Power iteration with two-sided bounds for the Bose–Hubbard model on a wheel with five spokes

The bonds ⟨ij⟩ are 1–2, 1–5, 1–6, 2–3, 2–6, 3–4, 3–6, 4–5, 4–6, 5–6. N bosons have H = −Σ t(bᵢ†bⱼ + bⱼ†bᵢ) + Σ U nᵢ(nᵢ − 1)/2. Enclose the lowest eigenvalue E₀ for
  (a) N = 2; t = 1; U = 1
  (b) N = 2; t = 3; U = 1
  (c) N = 2; t = 1; U = 4 on site 6 and 20 elsewhere
  (d) N = 2; t = 1; U = 12

Bounds are rounded outwards (lower ones down, upper ones up). Percentages come from the rounded numbers as printed.

(a) Use the symmetric wavefunction ψ of the N positions, labelled by the sites' occupations. A hop from a site with n bosons then carries a factor n. No off-diagonal element is positive, so by Perron–Frobenius some ground state is nonnegative and has every symmetry. Up to the site permutations (1 2 3 4 5) and (1 2)(3 5), the amplitudes (with their weights) are ψ₁ on 200000 (5), ψ₂ on 110000 (10), ψ₃ on 101000 (10), ψ₄ on 100001 (10), ψ₅ on 000002 (1). The weight w counts the configurations that share an amplitude, times N!/Π nᵢ!. H is symmetric for the squared norm Σ wψ², and ⟨H⟩ = Σ wψ(Hψ)/Σ wψ². On the amplitudes, H acts as
  (Hψ)₁ = ψ₁ − 4ψ₂ − 2ψ₄
  (Hψ)₂ = −2ψ₁ − 2ψ₃ − 2ψ₄
  (Hψ)₃ = −2ψ₂ − 2ψ₃ − 2ψ₄
  (Hψ)₄ = −ψ₁ − 2ψ₂ − 2ψ₃ − 2ψ₄ − ψ₅
  (Hψ)₅ = −10ψ₄ + ψ₅

For any positive ψ, E₀ lies between the least and the greatest ratio Hψ/ψ (Collatz–Wielandt), taken entry by entry. A well-chosen constant minus H amplifies the ground state. Apply 1 − H repeatedly, removing common factors. Each row gives valid bounds, rounded outwards, with the first entry that sets each, and the best are kept:
ψ | Hψ | least ratio | greatest ratio
(1, 1, 1, 1, 1) | (−5, −6, −6, −8, −9) | −9.0000 (ψ₅) | −5.0000 (ψ₁)
(6, 7, 7, 9, 10) | (−40, −44, −46, −62, −80) | −8.0000 (ψ₅) | −6.2857 (ψ₂)
(46, 51, 53, 71, 90) | (−300, −340, −350, −486, −620) | −6.8889 (ψ₅) | −6.5217 (ψ₁)
(346, 391, 403, 557, 710) | (−2332, −2612, −2702, −3758, −4860) | −6.8451 (ψ₅) | −6.6803 (ψ₂)
The last ψ has ⟨H⟩ = −49519000/7358070 ≤ −6.7298.

Hence −6.8451 ≤ E₀ ≤ −6.7298, a gap of 1.7% of the trial energy's depth below the best unsymmetrized configuration (at 0). Numerically (uncertified) E₀ ≈ −6.7302, so the lower bound has over 99% of the slack.

(b) Now
  (Hψ)₁ = ψ₁ − 12ψ₂ − 6ψ₄
  (Hψ)₂ = −6ψ₁ − 6ψ₃ − 6ψ₄
  (Hψ)₃ = −6ψ₂ − 6ψ₃ − 6ψ₄
  (Hψ)₄ = −3ψ₁ − 6ψ₂ − 6ψ₃ − 6ψ₄ − 3ψ₅
  (Hψ)₅ = −30ψ₄ + ψ₅

Apply 1 − H repeatedly:
ψ | Hψ | least ratio | greatest ratio
(1, 1, 1, 1, 1) | (−17, −18, −18, −24, −29) | −29.0000 (ψ₅) | −17.0000 (ψ₁)
(18, 19, 19, 25, 30) | (−360, −372, −378, −522, −720) | −24.0000 (ψ₅) | −19.5789 (ψ₂)
(378, 391, 397, 547, 750) | (−7596, −7932, −8010, −11394, −15660) | −20.8800 (ψ₅) | −20.0952 (ψ₁)
The last ψ has ⟨H⟩ = −151240440/7373910 ≤ −20.5102.

Hence −20.88 ≤ E₀ ≤ −20.5102, a gap of 1.8% of the trial energy's depth below the best unsymmetrized configuration (at 0). Numerically E₀ ≈ −20.5165, so the lower bound has 98% of the slack.

(c) Now
  (Hψ)₁ = 20ψ₁ − 4ψ₂ − 2ψ₄
  (Hψ)₂ = −2ψ₁ − 2ψ₃ − 2ψ₄
  (Hψ)₃ = −2ψ₂ − 2ψ₃ − 2ψ₄
  (Hψ)₄ = −ψ₁ − 2ψ₂ − 2ψ₃ − 2ψ₄ − ψ₅
  (Hψ)₅ = −10ψ₄ + 4ψ₅

Apply 16 − H repeatedly:
ψ | Hψ | least ratio | greatest ratio
(1, 1, 1, 1, 1) | (14, −6, −6, −8, −6) | −8.0000 (ψ₄) | 14.0000 (ψ₁)
(1, 11, 11, 12, 11) | (−48, −48, −68, −80, −76) | −48.0000 (ψ₁) | −4.3636 (ψ₂)
(16, 56, 61, 68, 63) | (−40, −290, −370, −449, −428) | −6.7937 (ψ₅) | −2.5000 (ψ₁)
The last ψ has ⟨H⟩ = (−3200 − 162400 − 225700 − 305320 − 26964)/(1280 + 31360 + 37210 + 46240 + 3969) ≤ −6.0269.

Hence −6.7937 ≤ E₀ ≤ −6.0269, a gap of 13% of the trial energy's depth below the best unsymmetrized configuration (at 0). Numerically E₀ ≈ −6.0883, so the lower bound has 92% of the slack.

(d) Now
  (Hψ)₁ = 12ψ₁ − 4ψ₂ − 2ψ₄
  (Hψ)₂ = −2ψ₁ − 2ψ₃ − 2ψ₄
  (Hψ)₃ = −2ψ₂ − 2ψ₃ − 2ψ₄
  (Hψ)₄ = −ψ₁ − 2ψ₂ − 2ψ₃ − 2ψ₄ − ψ₅
  (Hψ)₅ = −10ψ₄ + 12ψ₅

Apply 11 − H repeatedly:
ψ | Hψ | least ratio | greatest ratio
(1, 1, 1, 1, 1) | (6, −6, −6, −8, 2) | −8.0000 (ψ₄) | 6.0000 (ψ₁)
(5, 17, 17, 19, 9) | (−46, −82, −106, −120, −82) | −9.2000 (ψ₁) | −4.8235 (ψ₂)
(101, 269, 293, 329, 181) | (−522, −1446, −1782, −2064, −1118) | −6.2736 (ψ₄) | −5.1683 (ψ₁)
The last ψ has ⟨H⟩ = −16367528/2748276 ≤ −5.9555.

Hence −6.2736 ≤ E₀ ≤ −5.9555, a gap of 5.3% of the trial energy's depth below the best unsymmetrized configuration (at 0). Numerically E₀ ≈ −5.9765, so the lower bound has 93% of the slack.